Certified correlations of a spin-½ Heisenberg strip with five sites and one heptagon per cell

Each cell n ∈ ℤ has spins aₙ, bₙ, cₙ, dₙ and fₙ of length ½ (ħ = 1), and

H = Σₙ [−aₙ·bₙ + aₙ·cₙ + fₙ·aₙ₊₁ + bₙ·dₙ + dₙ·bₙ₊₁ + cₙ·fₙ].

Bound the mean of O = cₙ·dₙ, averaged over n, in every ground state, and then other correlations.

Bounds, including those on probabilities, are rounded outwards (lower ones down, upper ones up). Widths and probabilities come from the printed bounds.

The spectrum of O runs from −0.75 to 0.25. A matrix-product state of bond dimension χ = 48 has energy at most U = −2.2747 per cell. A ground state of H is a trial state for H + tΣₙO, so if that operator's energy is at least L(t), then t⟨O⟩ ≥ L(t) − U.

For t = 2, that operator is the sum of the translates of

K = −a₁·b₁ + a₁·c₁ + f₁·a₂ + b₁·d₁ + d₁·b₂ + c₁·f₁ + 2 c₁·d₁.

The sectors of K begin at −2.9631 for total spin ½, −2.784 for 3/2, −1.675 for 5/2 and 1.5 for 7/2. So ⟨O⟩ ≥ (−2.964 + 2.2747)/2 ≥ −0.345.

For t = −2, take

K = −a₂·b₂ + a₂·c₂ + f₁·a₂ + b₂·d₂ + d₁·b₂ + 0.57 c₁·f₁ + 0.43 c₂·f₂ − 1.13 c₁·d₁ − 0.87 c₂·d₂.

The lowest sectors of K begin at −2.694 for total spin 0, −2.695 for 1 and −2.326 for 2. So ⟨O⟩ ≤ (−2.695 + 2.2747)/(−2) ≤ 0.211.

Averaged over translations, any state's density matrix on the consecutive sites d₁, f₁, a₂, b₂, c₂, d₂, f₂, a₃, b₃, c₃, d₃ (written d₁…d₃) has equal marginals on its first and last six spins. Minimizing the energy over all such matrices, at round values of t picked with hindsight from the optimization below, gives:

t | L(t) | ⟨O⟩
−5 | −3.227 | ≤ 0.191
−2 | −2.616 | ≤ 0.171
−1 | −2.467 | ≤ 0.193
0.5 | −2.396 | ≥ −0.243
1 | −2.449 | ≥ −0.175
2 | −2.766 | ≥ −0.246

With t optimized for each side, and shown rounded, the interval closes as follows. Each row rests on separate certificates, which are not printed. Widths are fractions of the operator's spectral range.

best cluster tried of each length, by L(0) | L(0) | best t (lower, upper) | ⟨O⟩ | width | time
a₁…b₂ | −2.661 | 1.71, −7.6 | −0.338 to 0.233 | 57% | 0.1 s
c₁…f₂ | −2.456 | 1.13, −3.2 | −0.267 to 0.200 | 47% | 0.1 s
b₁…f₂ | −2.454 | 1.286, −2.9 | −0.229 to 0.193 | 42% | 0.2 s
a₁…f₂ | −2.453 | 1.33, −2.9 | −0.212 to 0.192 | 40% | 0.7 s
d₁…d₃ | −2.389 | 1.05, −1.97 | −0.174 to 0.171 | 35% | 3 s

Without any U, d₁…d₃ allows −0.75 to 0.25; with U = −1.366 (χ = 1), −0.677 to 0.25; with U = −1.854 (χ = 2), −0.454 to 0.25; with U = −2.2 (χ = 4), −0.237 to 0.201; with U = −2.243 (χ = 8), −0.202 to 0.185.

The same method bounds other means. The last two columns, from the density matrix that gives L(0) and from the trial state, are uncertified.

operator | spectral range | proved on d₁…d₃ | width | at L(0) | trial state
aₙ·bₙ | 1 | −0.052 to 0.205 | 26% | 0.098 | 0.109
aₙ·cₙ | 1 | −0.620 to −0.266 | 35% | −0.458 | −0.430
bₙ·dₙ | 1 | −0.726 to −0.072 | 65% | −0.456 | −0.438
dₙ·bₙ₊₁ | 1 | −0.726 to −0.072 | 65% | −0.456 | −0.423
cₙ·fₙ | 1 | −0.626 to −0.278 | 35% | −0.461 | −0.444
bₙ·cₙ | 1 | −0.249 to 0.087 | 34% | −0.069 | −0.073
cₙ·dₙ | 1 | −0.174 to 0.171 | 35% | 0.023 | 0.023
dₙ·fₙ | 1 | −0.174 to 0.171 | 35% | 0.023 | 0.021
dₙ·aₙ₊₁ | 1 | −0.258 to 0.113 | 37% | −0.058 | −0.065

These averages over n have consequences. The spins aₙ and cₙ are entangled for at least some n, as −0.266 < −0.25, the limit for separable states, and form a singlet with mean probability 51.6 to 87.0%. The spins cₙ and fₙ are entangled for at least some n, as −0.278 < −0.25, and form a singlet with mean probability 52.8 to 87.6%. The signs of ⟨aₙ·bₙ⟩, ⟨bₙ·cₙ⟩, ⟨cₙ·dₙ⟩, ⟨dₙ·fₙ⟩ and ⟨dₙ·aₙ₊₁⟩ stay open.